Gap of a frustration-free condensate with 6 modes

N bosons with annihilators a, b, c, d, e, f have the Hamiltonian H/N, where H = 2B₁†B₁ + 2B₂†B₂ + 2B₃†B₃ + B₄†B₄ + B₅†B₅ + B₆†B₆ and
B₁ = ac − 2b²
B₂ = 2ad − bc
B₃ = af − be
B₄ = 4bd − c²
B₅ = 2bf − ce
B₆ = cf − 2de
Bound the least nonzero level Δ as N → ∞.

All bounds are rounded outwards (lower ones down, upper ones up). The percentage width comes from the printed bounds.

H is a sum of positive terms hᵢⱼ, one for each pair of particles. On monomials in the creation operators it acts by differentiation, and is an integer matrix. It conserves n(b) + 2n(c) + 3n(d) − n(e) and n(b) + 2n(c) + 3n(d) + n(f). Two particles: H = [[2,−8], [−4,16]] on ac,b²; H = [[8,−4], [−4,2]] on ad,bc; H = [[2,−2], [−2,2]] on af,be; H = [[16,−8], [−4,2]] on bd,c²; H = [[4,−2], [−2,1]] on bf,ce; H = [[1,−2], [−2,4]] on cf,de; and H = 0 on any other pair. So a pair term has norm 18.

Upper bounds. A condensate φ on which every B vanishes has zero energy. Move one boson to an eigenvector of the weighted sum of ∇B∇Bᵀ/|φ|². That state is an eigenstate of H/N up to an error of order 1/√N, so each nonzero eigenvalue x is at least Δ. A search for condensates with low x gave these examples. By amplitudes a:b:c:d:e:f,
0:0:0:0:1:0 has [[0,0,0,0,0,0], [0,2,0,0,0,0], [0,0,1,0,0,0], [0,0,0,4,0,0], [0,0,0,0,0,0], [0,0,0,0,0,0]], x³(x − 1)(x − 2)(x − 4) = 0, so Δ ≤ 1.
0:0:0:0:0:1 has [[2,0,0,0,0,0], [0,4,0,0,0,0], [0,0,1,0,0,0], [0,0,0,0,0,0], [0,0,0,0,0,0], [0,0,0,0,0,0]], x³(x − 1)(x − 2)(x − 4) = 0, so Δ ≤ 1.
1:0:0:0:6:0 has [[0,0,0,0,0,0], [0,72,0,0,0,−12], [0,0,38,0,0,0], [0,0,0,152,0,0], [0,0,0,0,0,0], [0,−12,0,0,0,2]]/37, x³(37x − 38)(x − 2)(37x − 152) = 0, so Δ ≤ 38/37.
0:0:0:1:0:6 has [[80,0,0,0,0,0], [0,160,0,0,0,0], [0,0,36,0,−12,0], [0,0,0,0,0,0], [0,0,−12,0,4,0], [0,0,0,0,0,0]]/37, x³(37x − 40)(37x − 80)(37x − 160) = 0, so Δ ≤ 40/37.
0:0:0:0:3:2 has [[8,−12,0,0,0,0], [−12,34,−12,0,0,0], [0,−12,13,−12,0,0], [0,0,−12,36,0,0], [0,0,0,0,0,0], [0,0,0,0,0,0]]/13, x³(2197x³ − 15379x² + 30758x − 13544) = 0, so Δ ≤ 0.6104.
8:4:4:1:48:24 has [[1192,−2448,48,64,−192,384], [−2448,7472,−2560,−64,192,−384], [48,−2560,3104,−2560,144,−288], [64,−64,−2560,9984,192,−384], [−192,192,144,192,52,−104], [384,−384,−288,−384,−104,208]]/2977, so Δ ≤ 0.6813.

Lower bounds. H² sums products of pair terms that coincide (≥ 0), share one particle (T) or are disjoint (R ≥ 0). If T + tR ≥ κH for n particles and some fixed t, averaging over the n-subsets of N particles gives T + tR(n − 3)/(N − 3) ≥ κH(N − 2)/(n − 2). For large N the left side is at most H², so Δ ≥ κ/(n − 2). For n = 3, κ is the least generalized eigenvalue away from the zero mode. On the worst classes of connected states on which H acts, leaving out repeated spectra:
a²c,ab²: H = [[4,−8], [−8,16]], T = [[8,−16], [−16,32]], κ = 2
abd,ac²,b²c: H = [[24,−8,−8], [−4,6,−8], [−4,−8,20]], T = [[272,−32,−208], [−16,24,−32], [−104,−32,168]], (κ − 4)(7κ − 94) = 0, κ = 4
abf,ace,b²e: H = [[6,−2,−4], [−2,3,−8], [−2,−4,20]], T = [[20,8,−72], [8,4,−32], [−36,−16,136]], 7κ² − 58κ + 8 = 0, κ = (29 − √785)/7
acd,b²d,bc²: H = [[10,−8,−8], [−4,48,−8], [−4,−8,6]], T = [[48,−256,16], [−128,1536,−256], [8,−256,56]], (7κ − 20)(κ − 32) = 0, κ = 20/7
acf,ade,b²f,bce: H = [[5,−2,−8,−2], [−2,12,0,−4], [−4,0,24,−2], [−2,−4,−4,5]], T = [[16,−16,−80,12], [−16,64,32,−24], [−40,16,288,−40], [12,−24,−80,20]], 15κ³ − 276κ² + 1168κ − 768 = 0, κ = 0.8034
ad²,bcd,c³: H = [[16,−4,0], [−8,18,−24], [0,−4,6]], T = [[128,−96,96], [−192,144,−144], [32,−24,24]], κ(κ − 12) = 0, κ = 0
adf,bcf,bde,c²e: H = [[10,−4,−2,0], [−4,7,−2,−4], [−2,−2,22,−8], [0,−2,−4,4]], T = [[32,−24,−48,32], [−24,32,−24,−8], [−48,−24,208,−56], [16,−4,−28,10]], 34κ³ − 471κ² + 1120κ + 1696 = 0, κ = −1.033
af²,bef,ce²: H = [[4,−2,0], [−4,6,−4], [0,−2,2]], T = [[8,−12,8], [−24,24,−12], [8,−6,2]], κ² − 3κ − 6 = 0, κ = (3 − √33)/2
bdf,c²f,cde: H = [[20,−8,−2], [−4,4,−2], [−2,−4,5]], T = [[128,−40,−24], [−20,10,0], [−24,0,12]], (2κ − 3)(3κ − 20) = 0, κ = 3/2
bf²,cef,de²: H = [[8,−2,0], [−4,2,−4], [0,−2,8]], T = [[32,−10,8], [−20,10,−20], [8,−10,32]], (κ − 3)(κ − 5) = 0, κ = 3
cdf,d²e: H = [[1,−4], [−2,8]], T = [[4,−16], [−8,32]], κ = 4
cf²,def: H = [[2,−2], [−4,4]], T = [[2,−2], [−4,4]], κ = 1
That proves nothing.
For n = 4, t = 1, κ is the least generalized eigenvalue away from the zero mode. On the worst classes of connected states on which H acts, leaving out repeated spectra:
a²f²,abef,ace²,b²e²: H = [[8,−2,0,0], [−8,8,−4,−8], [0,−2,4,−8], [0,−2,−4,24]], T + R = [[48,−24,8,16], [−96,68,4,−192], [16,2,10,−64], [16,−48,−32,304]], 4κ³ − 83κ² + 368κ + 80 = 0, κ = −0.2076
acf²,adef,b²f²,bcef,bde²,c²e²: H = [[8,−2,−8,−2,0,0], [−4,14,0,−4,−4,0], [−4,0,32,−2,0,0], [−4,−4,−8,10,−4,−8], [0,−2,0,−2,28,−8], [0,0,0,−2,−4,6]], T + R = [[50,−26,−160,−4,16,16], [−52,120,64,−40,−136,64], [−80,16,704,−66,8,16], [−8,−40,−264,106,−84,−56], [16,−68,16,−42,488,−112], [8,16,16,−14,−56,28]], 372κ⁵ − 20337κ⁴ + 379936κ³ − 2767167κ² + 5983616κ + 5448428 = 0, κ = −0.6777
aef²,be²f,ce³: H = [[4,−4,0], [−4,8,−6], [0,−2,3]], T + R = [[16,−32,24], [−32,56,−36], [8,−12,6]], κ² − 6κ − 8 = 0, κ = 3 − √17
That proves nothing.

Lower bounds on Δ as n grows. Knabe's version uses only the n-particle gap ε and the pair term's norm, and the other columns are κ/(n − 2):
n | largest matrix | gap ε of H ≥ | Knabe (ε − 18)/(n − 2) | t = 0 | t = 1 | t = 100 | seconds
3 | 4 | 3.171 | none | fails (≈ −1.4) | fails (≈ −1.4) | fails (≈ −1.4) | 0.05
4 | 6 | 3.468 | none | fails (≈ −0.56) | fails (≈ −0.56) | fails (≈ −0.56) | 0.08
5 | 9 | 4 | none | fails (≈ −0.21) | fails (≈ −0.21) | fails (≈ −0.21) | 0.1
7 | 18 | 5.348 | none | 0.139 | 0.139 | 0.139 | 0.7
10 | 40 | 7.07 | none | 0.307 | 0.307 | 0.307 | 2

So 0.307 ≤ Δ ≤ 0.6104, a width of 50% of the upper bound. A worst state (uncertified) at n = 10, t = 100 has mean composition 3:≈0:6:<1:74:17%, against 0:0:0:0:69:31% for the best condensate above.